A spin glass with local fields on the square lattice, repeating every 24 sites

The infinite square lattice consists of the integer points (x, y), with metric R² = x² + y². Spins σ = ±1 have H = −Σ J σσ′ − Σ η σ, with bonds on the pairs at R² = 1. The couplings have periods (6,0) and (0,4). Counting x from 0 along each row, the rows y = 0 to 3 of a cell are abcdef, ghijkl, mnopqr, stuvwx. Two letters name a bond, which may cross into the next cell. Unless listed, J = 1 and η = 0.

Sample 1: J = −1 on dv, nt; η = −1 on k; η = −2 on m, n, u; η = 2 on j, q, r, x.
Sample 2: J = −1 on ab, af, dv, gl, no, pv, sx; η = −1 on o, r; η = 1 on i, j, m, v; η = −2 on g, l, t.
Sample 3: J = −1 on cd, de, hn, jp, kq, ms, qr; η = −1 on h, n; η = 1 on f; η = −2 on m, s, v; η = 2 on c, g, r.
Sample 4: J = −1 on ag, ew, io, mn, pv, uv; η = −1 on f, p, w; η = −2 on e, h, t.

Bound each sample's ground-state energy per cell, E₀, over all configurations of the infinite lattice.

Per cell, E = −S + 2W, where S is the sum of the strengths |J| and |η|, and W is that sum over the broken (positive) terms. A loop with a negative product of J, or a path [a…b] with a negative product of J and its two end fields, must break one of these terms. If such loops and paths are weighted so that those through each term add to at most its strength, their total weight is at most W. Those tried here repeat no letter, paths have at most 6 terms, and loops must close in the infinite lattice.

Sample 1 has S = 63. Its shortest candidates have 3 terms ([jk], [kq], [mr]), and the best weights give W ≥ 2. Breaking mr, k in every cell (a single letter is a field) would pay for these, but gives cdvu no break. Allowing up to 4, 5 terms (14, 46 candidates) gives 5, 9.
The certificate puts weight 1 on [kq], dewv, nout, [msx], [nmr], [jdcu], [jihn], [mglr], [qpvu]. So E₀ ≥ −63 + 2·9 = −45.
Setting σ = +1 on the whole cell breaks dv, nt, k, m, n, u, so W = 9 and E₀ = −45. The shortest loops and paths proved 22% of W. A ground state can break terms with spare strength only at zero density, and here these are ab, af, ag, as, bc, bh, bt, ci, ef, ek, fl, fx, gh, io, jk, jp, kl, op, qr, qw, rx, st, wx, x.

Sample 2 has S = 60. Its shortest candidates have 3 terms ([gl], [gm], [io], [mr]), and the best weights give W ≥ 3. Breaking gl, io, m in every cell would pay for these, but gives abhg no break. Allowing up to 4, 5 terms (27, 55 candidates) gives 9, 10.
The certificate puts weight 1 on abts, cdvu, hion, mrxs, pqwv, [glr], [jkl], [mnt], [gafl], [ijpo]. So E₀ ≥ −60 + 2·10 = −40.
Setting σ = +1 only on a, s, v breaks ag, gl, ms, no, st, uv, vw, i, j, m, so W = 10 and E₀ = −40. The shortest loops and paths proved 30% of W. Strength is spare on bc, bh, ci, de, dj, ef, ek, ew, fx, gh, gm, kq, ou, qr, tu, wx, t, v.

Sample 3 has S = 63. Its shortest candidates have 3 terms ([gh], [gm], [hn], [mr], [ms]), and the best weights give W ≥ 3. Breaking h, m in every cell would pay for these, but gives cdji no break. Allowing up to 4, 5, 6 terms (26, 52, 148 candidates) gives 11, 11, 12.
The certificate puts weight 1 on [gm], [gh], [mr], cdji, dewv, hion, mnts, qrxw, [fas], [cuopv], [cbtuv], [rlfxs]. So E₀ ≥ −63 + 2·12 = −39.
Setting σ = −1 only on d, n, o, p, q, s, t, u, v breaks as, bt, cu, dj, io, mn, qw, sx, vw, h, m, so W = 12 and E₀ = −39. The shortest loops and paths proved 25% of W. Strength is spare on ab, ag, bh, ef, ek, gl, jk, jp, kl, kq, pq, n.

Sample 4 has S = 57. Its shortest candidate has 3 terms ([ew]), and the best weights give W ≥ 1. Breaking ew in every cell would pay for it, but gives abhg no break. Allowing up to 4 terms (13 candidates) gives 6.
The certificate puts weight 1 on [ew], aflg, cdvu, ijpo, mnts, pqwv. So E₀ ≥ −57 + 2·6 = −45.
Setting σ = +1 only on v breaks ag, dv, ew, io, mn, vw, so W = 6 and E₀ = −45. The shortest loops and paths proved 17% of W.

All this took 0.2 s, with the cell's loops and paths already listed.